H in a trap and in an electric field of 0.025, m = 1: a lower bound from the local energy, built term by term

An electron moves at distance r from a nucleus of charge 1 fixed at the origin. A harmonic trap of frequency 0.05 is centred on the origin. An electric field of 0.025 is parallel to z. E is the lowest level with angular momentum 1 about the z axis. In atomic units
  H = −∇²/2 + V, with V = −1/r + z/40 + r²/800.
A large variational calculation gives E ≈ −0.123434 (computed). The task is to prove a lower bound without a basis set.

The configurations are |z| ≤ r. The lowest state is unique and has no nodes beyond those that its symmetry forces, so it is χ times a function of r and z, where χ = x + iy. As ∇²χ = 0, ∇²(χf) = χΔf, where Δf = ∇²f + 2∇χ·∇f/χ. Then
  |∇r|² = 1, |∇z|² = 1, ∇r·∇z = z/r, Δr = 4/r, Δz = 0.

The local energy of φ = χ exp(−S) is
  W = Hφ/φ = V + ΔS/2 − |∇S|²/2.
For any state ψ of this form, integration by parts gives ⟨ψ|H − W|ψ⟩ = ∫|∇ψ − ψ∇φ/φ|²/2 ≥ 0, so E ≥ inf W (Barta's inequality). Here S must be finite inside the region. It may have cusps, but no kink across a surface, which would add a delta function to W. W is concave in the coefficients of S, so optimizing them is a convex problem with one constraint for each configuration, and only a few constraints are active. Adding a multiple of f to S changes W at the rate Δf/2 − ∇S·∇f. It can raise the best bound by at most its coefficient times the sum of these rates, weighted by the active constraints' Lagrange multipliers. Limits are for ε → 0⁺. Where W diverges, the constraint is that its leading coefficient is not negative, and the rates are those of that coefficient. The rates use the printed coefficients. Multipliers and optimized values are only computed. The multipliers add up to 1, apart from those where W diverges, and negligible ones are left out. “Proved” means that W ≥ the bound, with its denominators cleared, was verified rigorously for all configurations by Bernstein subdivision. Proved bounds are rounded down, and the gaps and their percentages come from the bounds and E as printed.

Start with S = αr + βz, for which
  W = (2α − 1)/r − α²/2 − β²/2 − αβz/r + z/40 + r²/800.
With β = 0.2 and α = 0.55, E ≥ −0.177 is proved, which leaves a gap of 0.054 to the computed E.
At the optimum, the active constraints are:
  (1) r = 10.4, z = −10.4 (along −z): W = −α²/2 + αβ − β²/2 + 5α/26 − 7181/32500, multiplier 0.68
  (2) r = 1.84, z = 1.84 (along +z): multiplier 0.32
Constraint (1) lies on r = ℓ, z = −ℓ for some ℓ, where
  W = (2α − 1)/ℓ − (α − β)²/2 − ℓ/40 + ℓ²/800.

Each new term comes from a scan of simple ones, with constants sized from the variational wave function. Every candidate in turn is added, with all the coefficients roughly optimized, and one is picked by how much of the gap it closes, with a penalty for a long Δf. The other candidates shown are sampled afterwards, favouring those that gain, but leaving out any that beat it or nearly tie. Pairs of the candidates shown are tried too, though some may be skipped. A pair is kept only if it looks clearly better than those tried that include the term picked and have no tiny coefficient. The search also tries dropping a term that it added earlier, or changing any constant in it. These tries are reported only when they are adopted.

Round 1. About 40 candidates are tried for a term γf, including these:
  f = r²/(20 + r), Δf = 10/(20 + r) − 8r/(20 + r)² + 2r²/(20 + r)³.
  f = r², Δf = 10.
  f = z², Δf = 2.
  f = z²/(20 + r)², Δf = 2/(20 + r)² − 16z²/(r(20 + r)³) + 6z²/(20 + r)⁴.
  f = z²/(100 + r²), Δf = 2/(100 + r²) − 18z²/(100 + r²)² + 8r²z²/(100 + r²)³.
  f = ln(100 + r²), Δf = 10/(100 + r²) − 4r²/(100 + r²)².
  f = z²/r, Δf = 2/r − 6z²/r³.
With all the coefficients optimized again:
  f | rates at (1), (2) | weighted sum | best γ | bound
  r²/(20 + r) | −0.075, 0.093 | −0.021 | −0.21 | −0.174
  r² | −2.3, 2.2 | −0.86 | −0.0043 | −0.175
  z² | −6.3, −1.8 | −4.9 | −0.012 | −0.141
  z²/(20 + r)² | −0.0067, −0.0046 | −0.0060 | −7.9 | −0.137
  z²/(100 + r²) | −0.029, −0.019 | −0.026 | −1.7 | −0.138
  ln(100 + r²) | −0.016, 0.021 | −0.0042 | −1.7 | −0.173
  z²/r | −0.54, −1.8 | −0.94 | −0.072 | −0.146
Keep z²/(20 + r)², so that S = αr + βz + γz²/(20 + r)².
With γ = −8, β = 0.17 and α = 0.54, E ≥ −0.1376 is proved, which leaves a gap of 0.014.
At the optimum, the active constraints are:
  (1) r = 8.31, z = −6.63 (at 143° to +z): multiplier 0.53
  (2) r = 3.09, z = 0.01 (at 90° to +z): multiplier 0.47

Round 2. About 40 candidates are tried for a term δf, including these:
  f = ln(10 + r + z), Δf = 4/(r(10 + r + z)) − 2/(10 + r + z)² − 2z/(r(10 + r + z)²).
  f = z².
  f = rz, Δf = 6z/r.
  f = z²/(2 + r), Δf = 2/(2 + r) − 8z²/(r(2 + r)²) + 2z²/(2 + r)³.
With all the coefficients optimized again:
  f | rates at (1), (2) | weighted sum | best δ | bound
  ln(10 + r + z) | 0.0040, −0.011 | −0.0031 | −1.8 | −0.1339
  z² | −1.03, 0.997 | −0.077 | no gain (meaning under about 1% of what is left to gain)
  rz | 1.1, −0.53 | 0.33 | 0.0029 | −0.1369
  z²/(2 + r) | −0.123, 0.196 | 0.027 | 0.0090 | −0.1372
Keep ln(10 + r + z), so that S = αr + βz + γz²/(20 + r)² + δ ln(10 + r + z).
With δ = −2, γ = −10, β = 0.334 and α = 0.7, E ≥ −0.1341 is proved, which leaves a gap of 0.011.
At the optimum, the active constraints are:
  (1) r = 4.72, z = −1.18 (at 104° to +z): multiplier 0.71
  (2) r = 10, z = −10 (along −z): multiplier 0.29
  (3) r = ε, z = ε (at the origin, along +z): εW → 2α + δ/5 − 1, multiplier 0.025

Round 3. About 40 candidates are tried for a term ηf, including these:
  f = ln(3 + r + z), Δf = 4/(r(3 + r + z)) − 2/(3 + r + z)² − 2z/(r(3 + r + z)²).
  f = 1/(3 + r + z), Δf = −12/(r(3 + r + z)³).
  f = z²/(2 + r).
  f = z³/r, Δf = 6z/r − 8z³/r³.
  f = ln(20 + r²), Δf = 10/(20 + r²) − 4r²/(20 + r²)².
  f = z²/r.
With all the coefficients optimized again:
  f | rates at (1), (2), (3) | weighted sum | best η | bound
  ln(3 + r + z) | −0.042, 0.067, 0.67 | 0.0064 | 0.88 | −0.1311
  1/(3 + r + z) | 0.0091, −0.022, −0.22 | −0.0054 | −1.2 | −0.1314
  z²/(2 + r) | 0.173, −0.348, 0 | 0.022 | 0.068 | −0.1330
  z³/r | −0.80, 5.4, 0 | 1.0 | 0.0018 | −0.1326
  ln(20 + r²) | −0.018, −0.0085, 0 | −0.015 | −0.47 | −0.1307
  z²/r | 0.246, −0.418, −2 | 0.0034 | no gain
Keep ln(20 + r²), so that S = αr + βz + γz²/(20 + r)² + δ ln(10 + r + z) + η ln(20 + r²).
With η = −0.5, δ = −3.8, γ = −12, β = 0.471 and α = 0.944, E ≥ −0.131 is proved, which leaves a gap of 0.0076.
At the optimum, the active constraints are:
  (1) r = 6.1, z = −1.5 (at 104° to +z): multiplier 0.37
  (2) r = 3.11, z = −0.67 (at 102° to +z): multiplier 0.32
  (3) r = 9.5, z = −9.5 (along −z): multiplier 0.29
  (4) r = 2, z = −2 (along −z): multiplier 0.02

Round 4. About 35 candidates are tried for a term ζf, including these:
  f = ln(50 + r² − z²), Δf = 8/(50 + r² − z²) − 4r²/(50 + r² − z²)² + 4z²/(50 + r² − z²)².
  f = 1/(3 + r + z).
  f = z²/(5 + r)², Δf = 2/(5 + r)² − 16z²/(r(5 + r)³) + 6z²/(5 + r)⁴.
  f = z³/(20 + r)³, Δf = 6z/(20 + r)³ − 30z³/(r(20 + r)⁴) + 12z³/(20 + r)⁵.
  f = z²/(2 + r)², Δf = 2/(2 + r)² − 16z²/(r(2 + r)³) + 6z²/(2 + r)⁴.
With all the coefficients optimized again:
  f | rates at (1), (2), (3), (4) | weighted sum | best ζ | bound
  ln(50 + r² − z²) | −0.041, 0.0087, 0.08, 0.08 | 0.012 | 0.27 | −0.1284
  1/(3 + r + z) | 0.0088, 0.0074, −0.023, −0.11 | −0.0032 | −0.72 | −0.1294
  z²/(5 + r)² | 0.011, 0.016, −0.021, −0.039 | 0.0023 | 0.59 | −0.1302
  z³/(20 + r)³ | −0.00029, −0.00017, 0.0019, −0.0000098 | 0.00039 | 8.3 | −0.1281
  z²/(2 + r)² | 0.021, 0.039, −0.032, −0.18 | 0.0074 | 0.081 | −0.1305
Keep z³/(20 + r)³, so that S = αr + βz + γz²/(20 + r)² + δ ln(10 + r + z) + η ln(20 + r²) + ζz³/(20 + r)³.
With ζ = 8, η = −0.5, δ = −3.4, γ = −8.3, β = 0.454 and α = 0.91, E ≥ −0.1283 is proved, which leaves a gap of 0.0049.

So far, S = 0.91r + 0.454z − 8.3z²/(20 + r)² − 3.4 ln(10 + r + z) − 0.5 ln(20 + r²) + 8z³/(20 + r)³
gives E ≥ −0.1283. The gap is 9.1% of the first one. Optimized, all the terms give −0.1281, and leaving out one that was added earlier would give:
  without z²/(20 + r)²: −0.146
  without ln(10 + r + z): −0.1373
  without ln(20 + r²): −0.1321

The search went further. Those steps are left out, as each gained little or was not proved, but they did lead to a better bound. The best one proved is E ≥ −0.1276, which leaves a gap of 0.0042, and comes from
  S = 0.893r + 0.462z − 10.7z²/(20 + r)² − 3.5 ln(10 + r + z) − 0.4 ln(20 + r²) + 9z³/(20 + r)³ + 0.004z².